The mixture A₆B₅ in a one-dimensional trap, with contact forces

Six bosons A of mass 6 and five bosons B of mass 1 move in ℝ, each with p²/2m + ½mx² (ħ = ω = 1). A pair at distance r has V = −0.25δ(r) for AA, V = 0.25δ(r) for AB and V = −0.5δ(r) for BB. E is the ground-state energy.

Bounds, including those on the pairs' levels, are rounded outwards (lower ones down, upper ones up). The gap and percentages come from the printed numbers.

The total mass is 36 + 5 = 41. Post's identity makes H − 1/2 a sum of pair terms ½wp² + ½kr² + V, with k = mm′/41 and w = (m + m′)²/(41mm′). For gδ(r) the lowest level is η√(wk), where 2Γ(¾ − η/2)/Γ(¼ − η/2) = −γ and γ = g/(w³k)^¼.
pair | number | k | w | √(wk) | γ | η | level ≥
AA | 15 | 36/41 | 4/41 | 0.2927 | −1.47946 | −1.0002 | −0.2928
AB | 30 | 6/41 | 49/246 | 0.1707 | 1.3557 | 0.9756 | 0.1665
BB | 10 | 1/41 | 4/41 | 0.04878 | −7.247845 | −26.2609 | −1.2811
So E ≥ 0.5 − 15 × 0.2928 + 30 × 0.1665 − 10 × 1.2811 = −11.7080.

The internal kinetic energy of A₆ and B₅ can be reshared, since any normalized mix of pᵢ − P/N, pⱼ − P′/N′ and two species' relative momentum is conjugate to r, with P and P′ their total momenta. A share s from N bosons of total mass M gives like pairs w = 4s/M, and n unlike pairs √w = Σ√(s(N − 1)²/Mn) + √((M + M′)²/41MM′n). A gives 0.981 (was 36/41) to AA and 0.019 (was 5/41) to AB; B gives 0.254 (was 36/41) to AB and 0.746 (was 5/41) to BB (50 ms to optimize).
pair | w, rounded down | √(wk) | γ | η | level ≥
AA | 0.981 × 1/9 ≥ 0.10900 | 0.30937 | −1.36141 | −0.82033 | −0.2538
AB | [√(0.019 × 5/216) + √(0.254 × 8/75) + √(41/5400)]² ≥ 0.074369 | 0.10432 | 2.8383 | 1.17536 | 0.1226
BB | 0.746 × 4/5 ≥ 0.59680 | 0.1206 | −1.86335 | −1.6709 | −0.2016
Now E ≥ 0.5 − 15 × 0.2538 + 30 × 0.1226 − 10 × 0.2016 = −1.6450.

From above take exp(−½Σar²), with a = 2.7 for AA, 0.036 for AB and 0.21 for BB. A pair has ⟨r²⟩ = (1/2)R and ⟨δ⟩ = 1/√(πR), where R is its resistance in a network of conductances a. Modes within A have stiffness 6 × 2.7 + 5 × 0.036 = 16.38 and within B have stiffness 6 × 0.036 + 5 × 0.21 = 1.266. Energies are rounded up.
pair | R | (1/4)a(1/m + 1/m′) | (1/4)kR | ⟨V⟩ | all such pairs
AA | 2/16.38 ≈ 0.1221 | 0.2250 | 0.0269 | −0.4036 | −2.2755
AB | (5/6)/16.38 + (4/5)/1.266 + 1/1.080 ≈ 1.6087 | 0.0105 | 0.0589 | 0.1113 | 5.4210
BB | 2/1.266 ≈ 1.580 | 0.1050 | 0.0097 | −0.2244 | −1.0970
With the centre of mass, E ≤ 2.5485.

So −1.6450 ≤ E ≤ 2.5485. The gap 4.1935 is 36% of the trial state's Σ|⟨V⟩| = 11.6, and resharing closed 71% of Post's. Gaussians of the unrounded widths overshoot the reshared levels by totals of 1.5042 for AA, 1.7747 for AB and 0.8134 for BB, leaving 0.1012 for the trial state's extra kinetic energy and rounding. Attraction wins, as E is below the free 5.5. Without the trap this state has internal energy −0.219 or less, so some of the atoms bind by themselves.

Changing only AB gives:
V for AB | A's share to AB | Post | reshared | upper
−0.25δ(r) | 0.16 | −20.864 | −13.385 | −8.174
0.125δ(r) | 0.011 | −12.623 | −2.197 | 0.730
0.5δ(r) | 0.029 | −10.742 | −1.165 | 5.505